Barta and Temple with polynomials for a Coulomb-plus-quadratic potential in a ball

(a) A particle in the unit ball, with ψ = 0 on the boundary, has H = −∇² + V with V = 30r² − 1/r (ħ²/2m = 1). E₀ is its lowest energy. Enclose E₀.
(b) As in (a), with V = 30r² − 4/r.

Bounds are rounded outwards (lower ones down, upper ones up), the second level without V is rounded down, and energy variances are rounded up. Gaps and percentages come from the rounded numbers as printed.

(a) The ground state has no node, so work among radial states. Here ∇²ψ = ψ″ + 2ψ′/r, with weight r².

If ψ > 0 inside, Barta's inequality gives E₀ ≥ inf U, where U = Hψ/ψ.

For ψ = (1 − r)(1 − r/2) = 1 − 3r/2 + r²/2, Hψ = 2/r − 3/2 − r/2 + 30r² − 45r³ + 15r⁴, and
  r(2 − r)(U − 133/12) = 4 − 127r/6 + 133r²/12 + 60r³ − 30r⁴ = (r − 1/3)²[r(40 − 30r) + 455/36] + (256/9)(r − 29/96)² ≥ 0
so E₀ ≥ 133/12 > 11.08.

Without V the second level of this sector is 4π² > 39. As for hydrogen, −(1/10)∇² − 1/r ≥ −(1/2)²/(1/10) = −5/2, which leaves 9/10 of the kinetic energy. As
  V + 1/r = 30r² ≥ 0
H's second level is E₁ ≥ 351/10 − 5/2 > 32 = ρ. If E₁ ≥ ρ, then (H − E₀)(H − ρ) ≥ 0, so a state of mean energy η < ρ and variance σ² gives Temple's bounds η − σ²/(ρ − η) ≤ E₀ ≤ η.

For ψ = 1 − 3r/2 + r²/2, (H − 15)ψ = 2/r − 33/2 + 22r + 45r²/2 − 45r³ + 15r⁴. Averaging over the normalized measure, ⟨rⁿ⟩ = 3/(n + 3). Then
  ‖ψ‖² = ⟨1 − 3r + 13r²/4 − 3r³/2 + r⁴/4⟩ = 1 − 9/4 + 39/20 − 3/4 + 3/28 = 2/35
  (ψ, (H − 15)ψ) = ⟨2/r − 39/2 + 191r/4 − 75r²/4 − 271r³/4 + 375r⁴/4 − 45r⁵ + 15r⁶/2⟩ = 3 − 39/2 + 573/16 − 45/4 − 271/8 + 1125/28 − 135/8 + 5/2 = −1/112
  ‖(H − 15)ψ‖² = ⟨4/r² − 66/r + 1441/4 − 636r − 877r²/2 + 2535r³ − 7875r⁴/4 − 1365r⁵ + 2700r⁶ − 1350r⁷ + 225r⁸⟩ = 12 − 99 + 1441/4 − 477 − 2631/10 + 2535/2 − 3375/4 − 4095/8 + 900 − 405 + 675/11 = 611/440
so η = 15 + (−1/112)/(2/35) = 475/32 and σ² = (611/440)/(2/35) − (5/32)² < 24.3. Thus E₀ ≥ 475/32 − 24.3/(32 − 475/32) = 131051/9760 > 13.42.

So 13.42 ≤ E₀ ≤ 14.85, a gap of 13% of the kinetic energy (11.2). Numerically (uncertified) E₀ ≈ 14.517. On the same scale the lower bounds 11.08 and 13.42 miss it by 31% and 9.8%, and the upper by 3.0%.

(b) For ψ = (1 − r)(1 − 3r/2 + 2r²/3) = 1 − 5r/2 + 13r²/6 − 2r³/3, Hψ = 1/r − 3 − 2r/3 + 98r²/3 − 75r³ + 65r⁴ − 20r⁵, and
  r(6 − 9r + 4r²)(U − 7/2) = 6 − 33r + 31r²/2 + 166r³ − 270r⁴ + 120r⁵ = (r − 1/3)²[120r(r − 19/24)² + (971/18 − 1181r/24)] + 1/162 + 2r/27 ≥ 0
so E₀ ≥ 7/2 = 3.5.

As for hydrogen, −(1/3)∇² − 4/r ≥ −2²/(1/3) = −12, which leaves 2/3 of the kinetic energy. As
  V + 4/r = 30r² ≥ 0
H's second level is E₁ ≥ 26 − 12 = 14 = ρ.

For ψ = 1 − 5r/3 + 2r²/3, (H − 6)ψ = −2/(3r) − 10/3 + 22r/3 + 26r² − 50r³ + 20r⁴. Averaging over the normalized measure, ⟨rⁿ⟩ = 3/(n + 3). Then
  ‖ψ‖² = ⟨1 − 10r/3 + 37r²/9 − 20r³/9 + 4r⁴/9⟩ = 1 − 5/2 + 37/15 − 10/9 + 4/21 = 29/630
  (ψ, (H − 6)ψ) = ⟨−2/(3r) − 20/9 + 112r/9 + 104r²/9 − 796r³/9 + 362r⁴/3 − 200r⁵/3 + 40r⁶/3⟩ = −1 − 20/9 + 28/3 + 104/15 − 398/9 + 362/7 − 25 + 40/9 = −2/105
  ‖(H − 6)ψ‖² = ⟨4/(9r²) + 40/(9r) + 4/3 − 752r/9 − 476r²/9 + 688r³ − 572r⁴/3 − 6920r⁵/3 + 3540r⁶ − 2000r⁷ + 400r⁸⟩ = 4/3 + 20/3 + 4/3 − 188/3 − 476/15 + 344 − 572/7 − 865 + 1180 − 600 + 1200/11 = 1513/1155
so η = 6 + (−2/105)/(29/630) = 162/29 and σ² = (1513/1155)/(29/630) − (12/29)² < 28.3. Thus E₀ ≥ 162/29 − 28.3/(14 − 162/29) > 2.22.

So 3.50 ≤ E₀ ≤ 5.59, a gap of 15% of the kinetic energy (13.9). Numerically (uncertified) E₀ ≈ 4.750. On the same scale the lower bounds 3.50 and 2.22 miss it by 9.0% and 18%, and the upper by 6.0%.